10 repelling beads joined by 14 springs

Classical beads a to j move in a plane. Each of the springs ab, ag, ai, bc, bh, bj, cd, de, dg, dj, ef, eh, fg, hi has the energy r²/2, and each of the 45 pairs of beads adds 1/r², r being their distance. Springs can cross. Enclose the lowest energy E₀.

Bounds are rounded outwards (lower ones down, upper ones up), the best c down, and energies in other dimensions up. Unless stated otherwise, gaps come from the printed bounds, and shares of the gap are rounded so that they add up.

For any w > 0, 1/r² ≥ m(w) − wr²/2 with m = √(2w), and equality at w = 2/r⁴. Giving each pair a weight w leaves Σ m(w) plus a quadratic form in the positions, with the matrix Ω = L − L(w), where L is the springs' graph Laplacian and L(w) that of the weights. So Ω ⪰ 0 proves E₀ ≥ Σ m(w).

Equal weights. The degrees are 3, 4, 2, 4, 3, 2, 3, 3, 2, 2, and det(λ − L) = λ(λ − 2)²(λ − 4)(λ³ − 10λ² + 28λ − 20)². Its lowest nonzero root, 1.0968, must cover the eigenvalue 10w of L(w), so w = 0.1096 (rounded down) and E₀ ≥ 21.06.

Paths. There are 14, 22, 9 pairs at graph distances D = 1, 2, 3. Try w = c/D⁴. By Cauchy–Schwarz a pair's r² is at most D times the sum of r² along a shortest path, so it loads each spring there by c/D³, shared equally among such paths. The loads, divided by c, are
ag eh: 1 + 4/8 + (5/2)/27 = 1.5926
ab bh de dg: 1 + 4/8 + 2/27 = 1.5741
bc bj cd dj: 1 + 3/8 + 1/27 = 1.412
ai ef fg hi: 1 + 2/8 + (5/2)/27 = 1.3426
Loads up to 1 keep Ω ⪰ 0, so c ≈ 0.6279. The unrounded c gives m ≈ 1.1206, 0.2802, 0.1245 and E₀ ≥ 22.97. Testing Ω directly allows c = 0.7443, for 25.01.

Free weights. E is convex in the Gram matrix of the beads, so its minimum in 9 dimensions is easy to find, and its unrounded distances give the best w, here rounded down.
pairs | D | r | w | m | r in 2D
ab bh de dg | 1 | 1.427 | 0.482 | 0.9818 | 1.04–1.95
ag eh | 1 | 1.453 | 0.448 | 0.9466 | 1.38–1.70
ai ef fg hi | 1 | 1.333 | 0.633 | 1.1252 | 1.11–1.53
bc bj cd dj | 1 | 1.366 | 0.574 | 1.0714 | 1.11–1.78
ac aj ce cg ch ej gj hj | 2 | 2.330 | 0.0679 | 0.3685 | 2.06–3.33
ad be bg dh | 2 | 2.092 | 0.104 | 0.4561 | 1.35–2.43
af ei fh gi | 2 | 2.460 | 0.0546 | 0.3305 | 2.41–3.19
ah eg | 2 | 1.738 | 0.219 | 0.6618 | 1.14–1.30
bd | 2 | 1.610 | 0.297 | 0.7707 | 1.48
bi df | 2 | 1.932 | 0.143 | 0.5348 | 1.71–2.37
cj | 2 | 1.654 | 0.267 | 0.7308 | 1.24
ae gh | 3 | 2.266 | 0.0758 | 0.3894 | 1.36–2.42
bf di | 3 | 2.910 | 0.0278 | 0.2358 | 2.81–3.37
cf ci fj ij | 3 | 3.053 | 0.023 | 0.2145 | 2.72–4.08
fi | 3 | 2.940 | 0.0267 | 0.2311 | 3.68
Ω has the diagonal 0.848, 1.212, 0.267, 1.212, 0.848, 0.381, 0.848, 0.848, 0.381, 0.267, and exact elimination finds only the positive pivots 0.848, 0.896, 0.1, 0.248, 0.450, 0.007, 0.002, 0.003, 0.0004. So E₀ ≥ 26.93. Weights of 14 digits (<0.01 s) give 26.94, and with the best of 150 descents in 2D,
26.94 ≤ E₀ ≤ 30.09.

Relative to the upper bound, the gap is 30% with equal weights, 24% with paths, 17% with the best c and 10% with free weights. The relaxed optimum spans 4 dimensions (numerically), with Σx² = 8.28, 7.73, 3.02, 1.37 along its principal axes. The trial has Σx² = 14.0, 10.4. Of the gap, from unrounded values, 9.3% is the quadratic form Ω, and the tangents lose 90.7%, led by the rows of ab (22.1%), bc (14.6%) and ah (11.7%). The best energies found in 1D (52.71) and in 3D (27.05) obey the same bound.